Bazley's bounds for two electrons on a 3-sphere, with truncated Coulomb repulsion

Two electrons on the surface of a 3-sphere in ℝ⁴ have H = −½(∇₁² + ∇₂²) + V, with V = 20/(0.5 + r) along the chord r, for unit radius. E is the lowest level of symmetry ³P°, whose states are functions of r times z₁ − z₂.

Bounds are rounded outwards (lower ones down, upper ones up). Gaps come from the printed numbers.

Write the state as f(r) times the free state with orbital momenta 0 and 1. On f, H = 3/2 + K + V, and means ⟨…⟩ have the weight r⁴(4 − r²)^(1/2) on [0, 2]. Here Krᵏ = ¼k(k + 6) rᵏ − k(k + 3) rᵏ⁻², so Kr² = −10 + 4r² and Kr⁴ = −28r² + 10r⁴. ⟨Krᵏ⟩ = 0 and ⟨r⟩ = μ = (512/105)/π ≈ 1.552140 give ⟨r²⟩ = 5/2, ⟨r³⟩ = (8/3)μ, ⟨r⁴⟩ = 7, ⟨r⁵⟩ = (256/33)μ, ⟨r⁶⟩ = 21, ⟨r⁷⟩ = (10240/429)μ, ⟨r⁸⟩ = 66 and ⟨r⁹⟩ = (32768/429)μ.

K has eigenfunctions f₀ = 1, f₁ = 1 − (2/5)r² and f₂ = 1 − r² + (3/14)r⁴, at 0, 4 and 10, and ⟨f₁²⟩ = ⟨1 − (4/5)r² + (4/25)r⁴⟩ = 1 − 2 + 28/25 = 3/25 and ⟨f₂²⟩ = ⟨1 − 2r² + (10/7)r⁴ − (3/7)r⁶ + (9/196)r⁸⟩ = 1 − 5 + 10 − 9 + 297/98 = 3/98. If P projects on the first n, Schwarz's inequality gives Bazley's V ≥ P(PV⁻¹P)⁻¹P. K plus this smaller operator is an n × n matrix with all other levels untouched, so its levels are lower bounds. V⁻¹ = (0.5 + r)/20 needs
⟨f₀|0.5 + r|f₀⟩ = ⟨1/2 + r⟩ = 1/2 + μ
⟨f₀|0.5 + r|f₁⟩ = ⟨1/2 + r − (1/5)r² − (2/5)r³⟩ = 1/2 + μ − 1/2 − (16/15)μ = −(1/15)μ
⟨f₁|0.5 + r|f₁⟩ = ⟨1/2 + r − (2/5)r² − (4/5)r³ + (2/25)r⁴ + (4/25)r⁵⟩ = 3/50 + (89/825)μ
⟨f₀|0.5 + r|f₂⟩ = ⟨1/2 + r − (1/2)r² − r³ + (3/28)r⁴ + (3/14)r⁵⟩ = −(1/231)μ
⟨f₁|0.5 + r|f₂⟩ = ⟨1/2 + r − (7/10)r² − (7/5)r³ + (43/140)r⁴ + (43/70)r⁵ − (3/70)r⁶ − (3/35)r⁷⟩ = −(19/1365)μ
⟨f₂|0.5 + r|f₂⟩ = ⟨1/2 + r − r² − 2r³ + (5/7)r⁴ + (10/7)r⁵ − (3/14)r⁶ − (3/7)r⁷ + (9/392)r⁸ + (9/196)r⁹⟩ = 3/196 + (557/21021)μ.
Normalized, V⁻¹ ≈ [[0.1026, −0.01494, −0.001920], [−0.01494, 0.09477, −0.01782], [−0.001920, −0.01782, 0.09217]], which is inverted before rounding.
n = 1 gives the level 20/(1/2 + μ) ≈ 9.746, but f₁ stays at 4, so only E − 3/2 ≥ 4.
For n = 2, inverting and adding K gives [[9.9747, 1.5720], [1.5720, 14.7998]], with lowest eigenvalue 12.38725 − √(2.41255² + 1.5720²) ≈ 9.508 < 10, so E − 3/2 ≥ 9.507.
For n = 3, inverting and adding K gives [[10.000, 1.676, 0.532], [1.676, 15.231, 2.207], [0.532, 2.207, 21.287]], with lowest eigenvalue 9.508 < 18, so E − 3/2 ≥ 9.507.

Rayleigh–Ritz in the same functions gives upper bounds. Here are the bounds on E − 3/2, with gaps relative to V's shift of this level, about 9.51.
n | lower | upper | gap
1 | 4.000 | 10.007 | 63%
2 | 9.5077 | 9.5090 | 0.014%
4 | 9.507829 | 9.507846 | 0.00018%
8 | 9.50783821 | 9.50783911 | 9.5×10⁻⁶%
16 | 9.507838932 | 9.507838952 | 2.1×10⁻⁷%
32 | 9.50783895014 | 9.50783895038 | 2.5×10⁻⁹%
Altogether 11.00783895014 ≤ E ≤ 11.00783895038.